Ground-state bootstrap of a Fermi–Pasta–Ulam–Tsingou chain with fixed ends

On the whole of ℝ², with ħ = 1, H = ½(p_x² + p_y²) + V and
  V = −0.5[x² + (y − x)² + y²] + [x⁴ + (y − x)⁴ + y⁴] + (x² + y²).
Bound the ground energy E₀ on both sides.

Bounds, including derived ones, are rounded outwards (lower ones down, upper ones up). Widths, growth factors and percentages come from the printed numbers, and keep two significant digits.

Expanded, V = 2x⁴ − 4x³y + 6x²y² − 4xy³ + 2y⁴ + xy. The ground state is invariant under (x, y) → (−x, −y) and (x, y) → (y, x). The partial derivatives of V are
  V_x = 8x³ − 12x²y + 12xy² − 4y³ + y
  V_y = −4x³ + 12x²y − 12xy² + 8y³ + x
Stationarity, ⟨[H, O]⟩ = 0, gives
  O = xp_x: ⟨p_x²⟩ = 8⟨x⁴⟩ − 12⟨x³y⟩ + 12⟨x²y²⟩ − 4⟨xy³⟩ + ⟨xy⟩
So E₀ = ⟨ε⟩, with ε = 6x⁴ − 12x³y + 18x²y² − 12xy³ + 6y⁴ + 2xy.

Every state has ⟨O†O⟩ ≥ 0, and the ground state also has ⟨O†[H, O]⟩ ≥ 0, as O cannot lower its energy. For O = ∂_x + W, with a polynomial W, these are ⟨P⟩ ≥ 0 and ⟨N⟩ ≥ 0, where
  P = xV_x + W² − W_x, N = ½V_xx − 2WV_x + 0.5|∇W|², and likewise in the other variables.

From below:
  O = ∂_x + 2x − 0.2y: P₁ = 8x⁴ − 12x³y + 12x²y² − 4xy³ + 4x² + 0.2xy + 0.04y² − 2
  O = ∂_y − 0.2x + 2y: P₂ = −4x³y + 12x²y² − 12xy³ + 8y⁴ + 0.04x² + 0.2xy + 4y² − 2
  ε − 0.5P₁ − 0.5P₂ = 2x⁴ − 4x³y + 6x²y² − 4xy³ + 2y⁴ − 2.02x² + 1.8xy − 2.02y² + 2
This equals 1.36 + vᵀGv, where the positive pivots of G's Gaussian elimination show that it is a sum of squares:
  v = (y², xy, x², 1), G = [2, −2, 1.8, −1.01; −2, 2.4, −2, 0.9; 1.8, −2, 2, −1.01; −1.01, 0.9, −1.01, 0.64], pivots ≈ 2.0, 0.40, 0.28, 0.013
Hence E₀ ≥ 1.36.

From above:
  O = ∂_x + 3.3x − 0.3y: N₃ = −52.8x⁴ + 84x³y − 86.4x²y² + 33.6xy³ − 2.4y⁴ + 12x² − 18.6xy + 6.6y² + 5.49
  O = ∂_y − 0.3x + 3.3y: N₄ = −2.4x⁴ + 33.6x³y − 86.4x²y² + 84xy³ − 52.8y⁴ + 6.6x² − 18.6xy + 12y² + 5.49
  −ε − 0.15N₃ − 0.15N₄ = 2.28x⁴ − 5.64x³y + 7.92x²y² − 5.64xy³ + 2.28y⁴ − 2.79x² + 3.58xy − 2.79y² − 1.647
This equals −2.55 + vᵀGv:
  v = (y², xy, x², 1), G = [2.28, −2.82, 2.1, −1.395; −2.82, 3.72, −2.82, 1.79; 2.1, −2.82, 2.28, −1.395; −1.395, 1.79, −1.395, 0.903], pivots ≈ 2.3, 0.23, 0.13, 0.014
Hence E₀ ≤ 2.55.

Give weight 1 to x and y and weight 2 to each momentum. Both conditions, for all O up to a total weight, and stationarity, for products of two such O, form a semidefinite program in the moments. Its least and greatest ⟨H⟩ bound E₀, and its duals are checked exactly. The width between the bounds is relative to the zero-point energy, E₀ − min V ≈ 1.87.

constraints | free moments | lower | upper | width | seconds
⟨V⟩ with position moments only | 5 | −0.0139 | none | — | 0.02
weight 2, without ⟨O†[H, O]⟩ ≥ 0 | 5 | 1.48 | none | — | 0.02
weight 2 (8 operators) | 5 | 1.48 | 2.43 | 0.51 | 0.05
weight 3 (16 operators) | 10 | 1.8516 | 1.891 | 0.021 | 0.07
weight 4 (30 operators) | 16 | 1.8550615 | 1.85536 | 1.6×10⁻⁴ | 0.1
weight 5 (50 operators) | 25 | 1.85507118 | 1.85507143 | 1.3×10⁻⁷ | 0.3

Trial states give E₀ ≤ 1.948 (Hartree product) and E₀ ≤ 1.85507121 (44 oscillator states a variable). The bootstrap's upper bound passes the first at weight 3.

With constraints left out at weight 4, each bound's distance from the opposite end of the best interval, [1.85507118, 1.85507121], grows by the factor in brackets:

restriction | lower | upper
momenta appear in no product | 1.844 (×1100) | 2.42 (×2000)
no product of two momenta | 1.85493 (×15) | 1.85538 (×1.1)
no O above weight 2 mixes variables | 1.834 (×2200) | 1.912 (×200)
⟨O†O⟩ only without momenta | 1.66 (×20000) | 1.879 (×83)
⟨O†O⟩ only to weight 3 | 1.8533 (×180) | 1.8637 (×30)

The same constraints bound other means. The further columns are uncertified.

mean of | certified at weight 4 | a loose optimum at weight 2, without ⟨O†[H, O]⟩ ≥ 0 | Hartree product state
x² | [0.21961, 0.21971] | 0.2593 | 0.19
xy | [0.04932, 0.04940] | 0.032 | 0 within 10⁻⁴
x⁴ | [0.13518, 0.13524] | 0.1141 | 0.11
p_x² | [1.22025, 1.22045] | 0.98 | 1.30

The loose optimum has ⟨x⁴⟩/⟨x²⟩² = 1.70, while the true ratio is in [2.800, 2.805]. The covariance of x and y is in [0.04932, 0.04940], so they are correlated. A Gaussian with variances 0.19 and 0.19 gives E₀ ≤ 1.966, above the best upper bound by 5.9% of the zero-point energy.